Certifying the spin gap of a ring of 6 sites in the Hubbard model

The six sites have one orbital each, and the six bonds are 1–2–3–4–5–6 and 1–6. The Hamiltonian is H = −t Σ hᵢⱼ + U Σ nᵢ↑nᵢ↓, where hᵢⱼ = Σσ (c†ᵢσ cⱼσ + h.c.) hops along a bond. Here t = 1 and U = 3, so energies are in units of t.

For four electrons in this finite lattice model, E(S) is the lowest energy with total spin S. Which spin lies lowest, and by how much?

Bounds are rounded outwards (lower ones down, upper ones up, after a tiny safety margin that can shift even round values). Gaps and percentages come from the rounded numbers.

The one-electron levels are ±2 and ±1 (twice), so four free electrons leave an open shell, with two in the two orbitals at −1. That level is spanned by |1⟩ + |2⟩ − |4⟩ − |5⟩ and |1⟩ − |3⟩ − |4⟩ + |6⟩.

S | multiplets | free electrons | E(S) ≤ (numerical eigenvector)
0 | 105 | −6.00 | −4.664
1 | 105 | −6.00 | −4.913
2 | 15 | −3.00 | −2.999

The trial states suggest Δ = E(0) − E(1) ≈ 0.249, but a positive lower bound on Δ needs a lower bound on E(0) above −4.913. We minimize ⟨H⟩ over moments for which ⟨A†B⟩ is a positive semidefinite matrix, and verify the dual solution in interval arithmetic. The sector enters as ⟨A†Z⟩ = 0 for Z = Σnᵢ − 4 and the total Sᶻ − S and S⁺, which annihilate a multiplet's top state. Operators that lead to an impossible sector are set to annihilate the state. Moments are averaged over the 12 permutations of the sites that preserve H. Rung 0 draws A and B from 1, cᵢσ, nᵢ, nᵢ↑nᵢ↓, cᵢ↑cᵢ↓ and the spins Sᵢ, and each later rung adds a family, all together with adjoints, spin-rotated images and i ↔ j.

rung | added | moments | seconds | E(0) ≥ | E(1) ≥ | Δ ≥ | Δ ≤
0 | – | 20 and 33 | 0.07 | −6.001 | −6.001 | −1.088 | 1.337
1 | nᵢ↓cᵢ↑ on the 6 sites | 26 and 45 | 0.07 | −5.645 | −5.157 | −0.732 | 0.493
2 | Sᶻᵢcⱼ↑ + S⁻ᵢcⱼ↓ on the 6 bonds | 42 and 78 | 0.1 | −5.146 | −5.017 | −0.233 | 0.353
3 | Sᶻᵢcₖ↑ + S⁻ᵢcₖ↓ on the 6 pairs i, k two bonds apart | 64 and 129 | 0.2 | −5.089 | −4.987 | −0.176 | 0.323
4 | c†ᵢσ cⱼσ′ and cᵢσ cⱼσ′ on the 6 bonds | 83 and 171 | 0.3 | −5.082 | −4.971 | −0.169 | 0.307
5 | c†ⱼ↓cᵢ↑cᵢ↓ on the 6 bonds | 106 and 221 | 0.4 | −5.057 | −4.944 | −0.144 | 0.280
6 | nᵢcⱼ↑ on the 6 bonds | 138 and 285 | 0.5 | −5.005 | −4.926 | −0.092 | 0.262
7 | the spin-½ parts of c†cc, one factor per site, on the 6 connected triples | 237 and 509 | 2.2 | −4.811 | −4.916 | 0.102 | 0.252

Rung 7 is the first to prove Δ > 0, and the last bracket is 60% as wide as the expected gap. For the other spins, a certified diagonalization gives E(2) ≥ −3.001. So the ground state is a triplet, and these bounds put every other spin at least 0.102 higher. Here the sectors are small enough for verified Cholesky factorizations of H − E. With the numerical eigenvectors they give −4.6645 ≤ E(0) ≤ −4.6644 and −4.9136 ≤ E(1) ≤ −4.9135, so 0.2490 ≤ Δ ≤ 0.2492. The differences of each rung's two lower bounds, −0.488, −0.129, −0.102, −0.111, −0.113, −0.079 and 0.105 from rung 1 on, are only estimates, and rungs 1, 2, 3, 4, 5 and 6 have the sign opposite to the trial states'.

Fixing Sᶻ = 0 alone could never prove this order, since the triplet has such a component too. At rung 7 the bound with no condition on the spin is −4.959, against −4.811 for S = 0.

Some uncertified moments at rung 7, beside the symmetry-averaged trial states', are:

moment | S = 0, optimum | S = 0, trial | S = 1, optimum | S = 1, trial
⟨Sᶻ₁⟩ | 0.000 | 0.000 | 0.167 | 0.167
⟨h₁₂⟩ | 0.911 | 0.917 | 0.940 | 0.941
electrons per orbital at −2.000 | 1.850 | 1.899 | 1.903 | 1.904
electrons per orbital at −1.000 | 0.996 | 0.966 | 0.990 | 0.990
electrons per orbital at 1.000 | 0.043 | 0.056 | 0.046 | 0.045
electrons per orbital at 2.000 | 0.071 | 0.058 | 0.026 | 0.026

For other values of U the first rungs give these lower bounds on Δ.

U | E(1) ≤ | E(0) ≤ | difference | rung 1 | rung 2 | rung 3 | rung 4 | rung 5 | rung 6 | rung 7
−8 | −12.207 | −17.699 | −5.492 | −5.875 | −5.741 | −5.731 | −5.697 | −5.613 | −5.557 | −5.532
−2 | −7.191 | −8.096 | −0.905 | −1.302 | −1.176 | −1.155 | −1.107 | −1.021 | −0.969 | −0.924
1 | −5.549 | −5.420 | 0.129 | −0.286 | −0.090 | −0.056 | −0.046 | −0.027 | −0.005 | 0.101
2 | −5.191 | −4.987 | 0.204 | −0.531 | −0.169 | −0.120 | −0.112 | −0.087 | −0.045 | 0.120
4 | −4.698 | −4.420 | 0.278 | −0.895 | −0.286 | −0.222 | −0.216 | −0.193 | −0.131 | 0.074
8 | −4.207 | −3.871 | 0.336 | −1.281 | −0.401 | −0.331 | −0.325 | −0.309 | −0.216 | −0.022
16 | −3.864 | −3.670 | 0.194 | −1.558 | −0.476 | −0.408 | −0.400 | −0.383 | −0.255 | −0.098